How many s, p, d, f and g electrons does U³⁹⁺ have?

U³⁹⁺ (iodine-like uranium) has 53 electrons and a fixed nucleus, with H = Σᵢ(−½∇ᵢ² − 92/rᵢ) + W (continuum, nonrelativistic, atomic units), where W sums 1/rᵢⱼ over 1378 pairs. Let n count the electrons with orbital angular momentum l. Bound ⟨n⟩ in an exact ground state, of energy E.

Bounds are rounded outwards (lower ones down, upper ones up). The gap and percentages come from the printed numbers.

The Hartree–Fock determinant [Kr] 4d¹⁰ 4f⁷ ⁸S° gives E ≤ −24816. So for any number t, a lower bound L on H + tn gives, in the ground state, t⟨n⟩ ≥ L − E ≥ L + 24816. Smearing the 53 electrons to Gaussians of width s lowers their repulsion, and their difference from a screening charge (charges q shaped like exp(−r²/a²)) has a positive Coulomb energy. Dropping that square gives Onsager's inequality W ≥ Σᵢu(rᵢ) − D, with u(r) = maxₛ[Σq erf(r/√(a² + s²))/r − 1/(√(2π)s)] and D = ΣΣqq′/√(π(a² + a′²)). That leaves independent electrons, whose lowest levels we add up. At t = 0, (q, a) = (1.7, 0.016), (5.6, 0.044), (15.5, 0.11), (30, 0.28) gives D ≤ 6451.84 (the unrounded sum of self-energies near 72.1, 284, 871, 1282 and cross terms near 229, 267, 205, 827, 669, 1744). At a few radii, with one term for each Gaussian and the smeared electron's self-energy last, adding the terms as rounded:

r | best s | u(r) | screened charge 92 − ru
0.01 | 0.011 | 91 + 137 + 158 + 121 − 36 = 471 | 87.3
0.02 | 0.014 | 69 + 129 + 156 + 121 − 28 = 447 | 83.1
0.05 | 0.023 | 33.6 + 94.7 + 145.9 + 119.2 − 17.3 = 376.1 | 73.2
0.1 | 0.036 | 17.0 + 55.3 + 120.6 + 115.1 − 11.1 = 296.9 | 62.3
0.2 | 0.063 | 8.5 + 28.0 + 75.5 + 101.3 − 6.3 = 207.0 | 50.6
0.5 | 0.16 | 3.40 + 11.20 + 30.99 + 58.30 − 2.49 = 101.40 | 41.3
1 | 0.41 | 1.70 + 5.60 + 15.49 + 29.87 − 0.97 = 51.69 | 40.3

Lower bounds on the filled levels of −½∇² − 92/r + u are 1s² −3777.80, 2s² −707.07, 2p⁶ −687.78, 3s² −220.76, 3p⁶ −211.11, 3d¹⁰ −192.74, 4s² −92.60, 4p⁶ −88.05, 4d¹⁰ −79.53, 4f⁷ −68.07, so E ≥ −18717.29 − 6451.84 ≥ −25170. That gap, 354 or 1.4% of the upper bound's size, gets divided by t, so t can't be small, while a large t distorts the atom.

The term tn shifts every level of one l by t, so t > 0 bounds the count from below and t < 0 from above. Each time the screening is refitted and the levels are refilled. An l that the determinant leaves empty is only lowered. The table has the best t tried from a round series, and, if that gives information, a smaller and a larger one.

l | t | L | count
s | 100 | −24520 | ≥ 2.9
s | 200 | −24014 | ≥ 4.0
s | 500 | −22814 | ≥ 4.0
s | −30 | −25433 | ≤ 20.6
s | −70 | −25942 | ≤ 16.1
s | −150 | −27934 | ≤ 20.8
p | 70 | −24209 | ≥ 8.6
p | 150 | −23256 | ≥ 10.4
p | 300 | −22257 | ≥ 8.5
p | −30 | −25759 | ≤ 31.5
p | −70 | −26815 | ≤ 28.6
p | −150 | −29713 | ≤ 32.7
d | 70 | −24298 | ≥ 7.4
d | 150 | −23501 | ≥ 8.7
d | 300 | −23349 | ≥ 4.8
d | −30 | −25798 | ≤ 32.8
d | −70 | −26953 | ≤ 30.6
d | −150 | −29745 | ≤ 32.9
f | 7000 | −25020 | ≥ −0.1 (no information)
f | −20 | −25369 | ≤ 27.7
f | −50 | −25817 | ≤ 20.1
f | −100 | −27048 | ≤ 22.4
g | −20 | −25170 | ≤ 17.7
g | −50 | −25274 | ≤ 9.2
g | −100 | −26312 | ≤ 15.0

With the s levels lowered by 70, (q, a) = (3.7, 0.023), (15.6, 0.083), (25.8, 0.25), (7.4, 0.8) gives D ≤ 5863.60 and, per electron, the lower bounds 1s² −3861.41, 2s² −790.40, 2p⁶ −700.87, 3s² −304.17, 3p⁶ −224.57, 3d¹⁰ −206.31, 4s² −171.74, 5s² −125.19, 6s² −104.41, 4p⁶ −97.25, 7s² −93.53, 4d¹⁰ −88.99, 8s −87.14, so H + tn ≥ −20077.98 − 5863.60 ≥ −25942. Compared with t = 0, the filling has 2 more in 5s, 2 more in 6s, 2 more in 7s and 1 more in 8s, with 7 fewer in 4f. Hence the s count is ≤ (−25942 + 24816)/(−70) ≤ 16.1.

With the p levels lowered by 70, (q, a) = (3, 0.02), (11.6, 0.07), (20.7, 0.18), (17.2, 0.57) gives D ≤ 5598.57 and, per electron, the lower bounds 1s² −3798.12, 2p⁶ −778.93, 2s² −728.19, 3p⁶ −300.80, 3s² −240.22, 3d¹⁰ −212.97, 4p⁶ −171.33, 5p⁶ −124.39, 4s² −105.74, 6p⁶ −103.72, 4d⁵ −93.26, so H + tn ≥ −21215.56 − 5598.57 ≥ −26815. Compared with t = 0, the filling has 6 more in 5p and 6 more in 6p, with 5 fewer in 4d and 7 fewer in 4f. Hence the p count is ≤ (−26815 + 24816)/(−70) ≤ 28.6.

With the f levels lowered by 50, (q, a) = (2, 0.017), (6.7, 0.049), (21.6, 0.14), (22.2, 0.33) gives D ≤ 6286.89 and, per electron, the lower bounds 1s² −3783.52, 2s² −711.99, 2p⁶ −693.01, 3s² −223.62, 3p⁶ −214.07, 3d¹⁰ −196.03, 4f¹⁴ −120.38, 4s² −94.91, 5f⁹ −90.41, so H + tn ≥ −19529.87 − 6286.89 ≥ −25817. Compared with t = 0, the filling has 7 more in 4f and 9 more in 5f, with 6 fewer in 4p and 10 fewer in 4d. Hence the f count is ≤ (−25817 + 24816)/(−50) ≤ 20.1.

Taking the best rows, and that each count lies between 0 and 53:

l | determinant | certified
s | 2 + 2 + 2 + 2 | 4.0 to 16.1
p | 6 + 6 + 6 | 10.4 to 28.6
d | 10 + 10 | 8.7 to 30.6
f | 7 | 0.0 to 20.1
g | 0 | 0.0 to 9.2

The lower bounds account for 23.1 of the 53 electrons, or 44%. The table shows a positive mean count for s, p and d, and leaves that open for f and g.